Relaxation rate of a kinetically constrained three-state chain

In equilibrium the sites of an infinite chain independently hold 0, 1 or 2, with probabilities 1/6, 1/2 and 1/3. Site i is redrawn at rate 1 in the surroundings 0·1, 1·1, 1·2, 2·1 and at rate 2 in the surroundings 0·0, 2·0 (the dot is site i), and is frozen otherwise. Bound the generator's gap Δ.

All bounds are rounded outwards (lower ones down, upper ones up). The percentage width comes from the printed bounds.

Minus the generator is H = Σhᵢ, where hᵢ = g(1 − average over site i), and the rate g depends on the context, which is written with a dot for that site. A site with 1 on its right is always mobile, so that string can spread to free any site, and only constants are invariant.

On 2 free sites (in parentheses) between fixed ones, the slowest blocks of H are
0(00,01,10,11,12,20,21)2 (and 1 more with this spectrum): [[10,0,−6,0,0,−4,0], [0,5,0,−3,0,0,−2], [−2,0,11,−3,−2,−4,0], [0,−1,−1,6,−2,0,−2], [0,0,−1,−3,4,0,0], [−2,0,−6,0,0,8,0], [0,−1,0,−3,0,0,4]]/6, characteristic polynomial x(x − 1)(x − 2)(12x⁴ − 60x³ + 95x² − 55x + 10), eigenvalues 0, 0.349, 0.641, 1, 1.46, …
1(01,02,10,11,12,21,22)2: [[5,0,0,−3,0,−2,0], [0,5,0,0,−3,0,−2], [0,0,5,−3,−2,0,0], [−1,0,−1,6,−2,−2,0], [0,−1,−1,−3,7,0,−2], [−1,0,0,−3,0,4,0], [0,−1,0,0,−3,0,4]]/6, characteristic polynomial x(x − 1)²(12x² − 24x + 11)(2x² − 4x + 1), eigenvalues 0, (2 − √2)/2, (6 − √3)/6, 1 (×2), (6 + √3)/6, …

Upper bounds. A test function Σₓe^(ikx)uₓ gives Δ ≤ f/S, its Dirichlet form over its variance, per site. Below, [w] is 1 where the string w occurs and 0 elsewhere. For u = [222] at k = 0, f sums probability × rate × |change|² over one direction of each move that contributes: 1(2→0)22 1/54 × 1/6 × 1; 1(2→1)22 1/54 × 1/2 × 1; 22(2→0)0 1/162 × 1/3 × 1; 22(2→0)1 1/54 × 1/6 × 1; 22(2→1)0 1/162 × 1 × 1; 22(2→1)1 1/54 × 1/2 × 1. S is the Fourier sum of the covariances at all distances. The best few distinct bounds from each length of string, with k the best multiple of π/2 or π/3 for each u:
u | mean | covariance at distance 0, 1, … | k | S | f | Δ ≤
[0] | 1/6 | 5/36 | 0 | 5/36 | 25/216 | 5/6
[02] | 1/18 | 17/324, −1/324 | π | 19/324 | 35/648 | 35/38
[22] | 1/9 | 8/81, 2/81 | 0 | 4/27 | 8/81 | 2/3
[120] | 1/36 | 35/1296, −1/1296, −1/1296 | π/2 | 37/1296 | 17/648 | 34/37
[222] | 1/27 | 26/729, 8/729, 2/729 | 0 | 46/729 | 8/243 | 12/23
Optimizing u on 1, 2, 3, 4, 5 sites (2, 6, 18, 54, 162 parameters, 0.2 s) gives Δ ≤ 5/6, 0.602, 0.404, 0.333, 0.290 at k = 0.

Lower bounds. Let εₘ be the least nonzero level of m consecutive terms with the worst fixed boundary. Terms more than 1 apart commute, so their products are ≥ 0, and ‖h‖ ≤ 2. Squaring the block and adding its translates, as Knabe did, then gives Δ ≥ (mεₘ − 2)/(m − 1), which no length below makes positive. More flexibly, a semidefinite program makes Σᵢⱼhᵢhⱼ/(m − |i − j|) − γΣhᵢ/m + Y⊗1 − 1⊗Y ≥ 0 on the block, where Y acts on the excited states of m − 1 terms, within each class of strings that they connect. Over all translates Y cancels and only distant products are missing, so H² ≥ γH and Δ ≥ γ.
m | largest matrix | εₘ ≥ | that boundary | unknowns in Y | γ | seconds
2 | 9 | 0.2928 | 1…2 | 18 | fails (≈ −0.34) | 0.03
3 | 27 | 0.1306 | 0…0 | 255 | fails (≈ −0.0083) | 0.09
4 | 81 | 0.1221 | 1…2 | 2934 | 0.0512 | 9
5 | 243 | 0.1044 | 1…2 | – | not run | 0.4

What mattered at m = 4. Each version of that inequality is limited by a worst block state (uncertified), whose products at distance 0, 1, … add up to about the best γ, in units of its energy. With Y = 0 it has 21, 39, 30, 10% of its energy on successive terms (averaged over degenerate states), whereas Y forces equal shares.
version | % of its energy in the leading contexts | products by distance | γ
Y = 0 | 2·0: 42, 0·0: 21, 1·2: 13, 2·1: 12, the rest: 12 | 1.632, −1.981, 0.097, 0.003 | none
no products beyond distance 1 | 1·2: 72, 1·1: 10, 2·0: 7, 2·1: 5, the rest: 6 | 1.112, −1.231 | none
full | 1·2: 86, 1·1: 5, 2·0: 3, 2·1: 3, the rest: 3 | 1.0475, −1.0965, 0.0980, 0.0023 | 0.0512

So 0.0512 ≤ Δ ≤ 0.290, a width of 82% of the upper bound.